Kerr modes with pair creation on a triangle

The a are boson annihilation operators, with no limit on the numbers n = a†a. Enclose the lowest eigenvalue E₀ of
  (a) H = −2a₁†a₁ − 2a₂†a₂ − 2a₃†a₃ + a₁†²a₁² + a₂†²a₂² + a₃†²a₃² − (8a₁ + 8a₂ + 8a₃ + 6a₁a₂ + 6a₁a₃ + 6a₂a₃ + h.c.)
  (b) H = a₁†a₁ + a₂†a₂ + a₃†a₃ + a₁†²a₁² + a₂†²a₂² + a₃†²a₃² − (8a₁ + 8a₂ + 8a₃ + 6a₁a₂ + 6a₁a₃ + 6a₂a₃ + h.c.)
  (c) H = −4a₁†a₁ − 4a₂†a₂ − 4a₃†a₃ + a₁†²a₁² + a₂†²a₂² + a₃†²a₃² − (4a₁ + 4a₂ + 4a₃ + 3a₁a₂ + 3a₁a₃ + 3a₂a₃ + h.c.)
  (d) H = −4a₁†a₁ − 4a₂†a₂ − 4a₃†a₃ + 2a₁†²a₁² + 2a₂†²a₂² + 2a₃†²a₃² − (8a₁ + 8a₂ + 8a₃ + a₁a₂ + a₁a₃ + a₂a₃ + h.c.)

(a) With |A|² = A†A, put each term that changes the n's into a square:
  6|a₁ − a₂†|² = 6 + 6a₁†a₁ + 6a₂†a₂ − (6a₁a₂ + h.c.)
  6|a₁ − a₃†|² = 6 + 6a₁†a₁ + 6a₃†a₃ − (6a₁a₃ + h.c.)
  6|a₂ − a₃†|² = 6 + 6a₂†a₂ + 6a₃†a₃ − (6a₂a₃ + h.c.)
  (8/3)|−3 + a₁|² = 24 + (8/3)a₁†a₁ − (8a₁ + h.c.)
  (8/3)|−3 + a₂|² = 24 + (8/3)a₂†a₂ − (8a₂ + h.c.)
  (8/3)|−3 + a₃|² = 24 + (8/3)a₃†a₃ − (8a₃ + h.c.)
Since a†²a² = n(n − 1), what is left is −90 and a function of each whole number n:
  n₁(n₁ − 1) − (50/3)n₁ ≥ −78, at n₁ = 9
  n₂(n₂ − 1) − (50/3)n₂ ≥ −78, at n₂ = 9
  n₃(n₃ − 1) − (50/3)n₃ ≥ −78, at n₃ = 9
The squares are nonnegative, so adding all this gives E₀ ≥ −324.

For an upper bound, take coherent states with α = (3, 3, 3), which replace each a and a† by its α. Then ⟨H⟩ = −2·9 − 2·9 − 2·9 + 81 + 81 + 81 − 16·3 − 16·3 − 16·3 − 12·9 − 12·9 − 12·9 = −279.

Hence −324 ≤ E₀ ≤ −279, a gap of 16% of the trial energy's depth below the vacuum (at 0).

(b) Take
  6|a₁ − a₂†|² = 6 + 6a₁†a₁ + 6a₂†a₂ − (6a₁a₂ + h.c.)
  6|a₁ − a₃†|² = 6 + 6a₁†a₁ + 6a₃†a₃ − (6a₁a₃ + h.c.)
  6|a₂ − a₃†|² = 6 + 6a₂†a₂ + 6a₃†a₃ − (6a₂a₃ + h.c.)
  (8/3)|−3 + a₁|² = 24 + (8/3)a₁†a₁ − (8a₁ + h.c.)
  (8/3)|−3 + a₂|² = 24 + (8/3)a₂†a₂ − (8a₂ + h.c.)
  (8/3)|−3 + a₃|² = 24 + (8/3)a₃†a₃ − (8a₃ + h.c.)
What is left is −90 and
  n₁(n₁ − 1) − (41/3)n₁ ≥ −161/3, at n₁ = 7
  n₂(n₂ − 1) − (41/3)n₂ ≥ −161/3, at n₂ = 7
  n₃(n₃ − 1) − (41/3)n₃ ≥ −161/3, at n₃ = 7
So E₀ ≥ −251.

For an upper bound, take coherent states with α = (2.5, 2.5, 2.5). Then ⟨H⟩ = 6.25 + 6.25 + 6.25 + 39.0625 + 39.0625 + 39.0625 − 16·2.5 − 16·2.5 − 16·2.5 − 12·6.25 − 12·6.25 − 12·6.25 = −209.0625.

Hence −251 ≤ E₀ ≤ −209.0625, a gap of 20% of the trial energy's depth below the vacuum (at 0).

(c) Take
  3|a₁ − a₂†|² = 3 + 3a₁†a₁ + 3a₂†a₂ − (3a₁a₂ + h.c.)
  3|a₁ − a₃†|² = 3 + 3a₁†a₁ + 3a₃†a₃ − (3a₁a₃ + h.c.)
  3|a₂ − a₃†|² = 3 + 3a₂†a₂ + 3a₃†a₃ − (3a₂a₃ + h.c.)
  (2/5)|−5 + 2a₁|² = 10 + (8/5)a₁†a₁ − (4a₁ + h.c.)
  (2/5)|−5 + 2a₂|² = 10 + (8/5)a₂†a₂ − (4a₂ + h.c.)
  (2/5)|−5 + 2a₃|² = 10 + (8/5)a₃†a₃ − (4a₃ + h.c.)
What is left is −39 and
  n₁(n₁ − 1) − (58/5)n₁ ≥ −198/5, at n₁ = 6
  n₂(n₂ − 1) − (58/5)n₂ ≥ −198/5, at n₂ = 6
  n₃(n₃ − 1) − (58/5)n₃ ≥ −198/5, at n₃ = 6
So E₀ ≥ −789/5 = −157.8.

For an upper bound, take coherent states with α = (2.5, 2.5, 2.5). Then ⟨H⟩ = −4·6.25 − 4·6.25 − 4·6.25 + 39.0625 + 39.0625 + 39.0625 − 8·2.5 − 8·2.5 − 8·2.5 − 6·6.25 − 6·6.25 − 6·6.25 = −130.3125.

Hence −157.8 ≤ E₀ ≤ −130.3125, a gap of 21% of the trial energy's depth below the vacuum (at 0).

(d) Take
  |a₁ − a₂†|² = 1 + a₁†a₁ + a₂†a₂ − (a₁a₂ + h.c.)
  |a₁ − a₃†|² = 1 + a₁†a₁ + a₃†a₃ − (a₁a₃ + h.c.)
  |a₂ − a₃†|² = 1 + a₂†a₂ + a₃†a₃ − (a₂a₃ + h.c.)
  (8/15)|−5 + 3a₁|² = 40/3 + (24/5)a₁†a₁ − (8a₁ + h.c.)
  (8/15)|−5 + 3a₂|² = 40/3 + (24/5)a₂†a₂ − (8a₂ + h.c.)
  (8/15)|−5 + 3a₃|² = 40/3 + (24/5)a₃†a₃ − (8a₃ + h.c.)
What is left is −43 and
  2n₁(n₁ − 1) − (54/5)n₁ ≥ −102/5, at n₁ = 3
  2n₂(n₂ − 1) − (54/5)n₂ ≥ −102/5, at n₂ = 3
  2n₃(n₃ − 1) − (54/5)n₃ ≥ −102/5, at n₃ = 3
So E₀ ≥ −521/5 = −104.2.

For an upper bound, take coherent states with α = (1.6, 1.6, 1.6). Then ⟨H⟩ = −4·2.56 − 4·2.56 − 4·2.56 + 2·6.5536 + 2·6.5536 + 2·6.5536 − 16·1.6 − 16·1.6 − 16·1.6 − 2·2.56 − 2·2.56 − 2·2.56 = −83.5584.

Hence −104.2 ≤ E₀ ≤ −83.5584, a gap of 25% of the trial energy's depth below the vacuum (at 0). Numerically (uncertified) E₀ ≈ −89.8239, so the lower bound has 70% of the slack.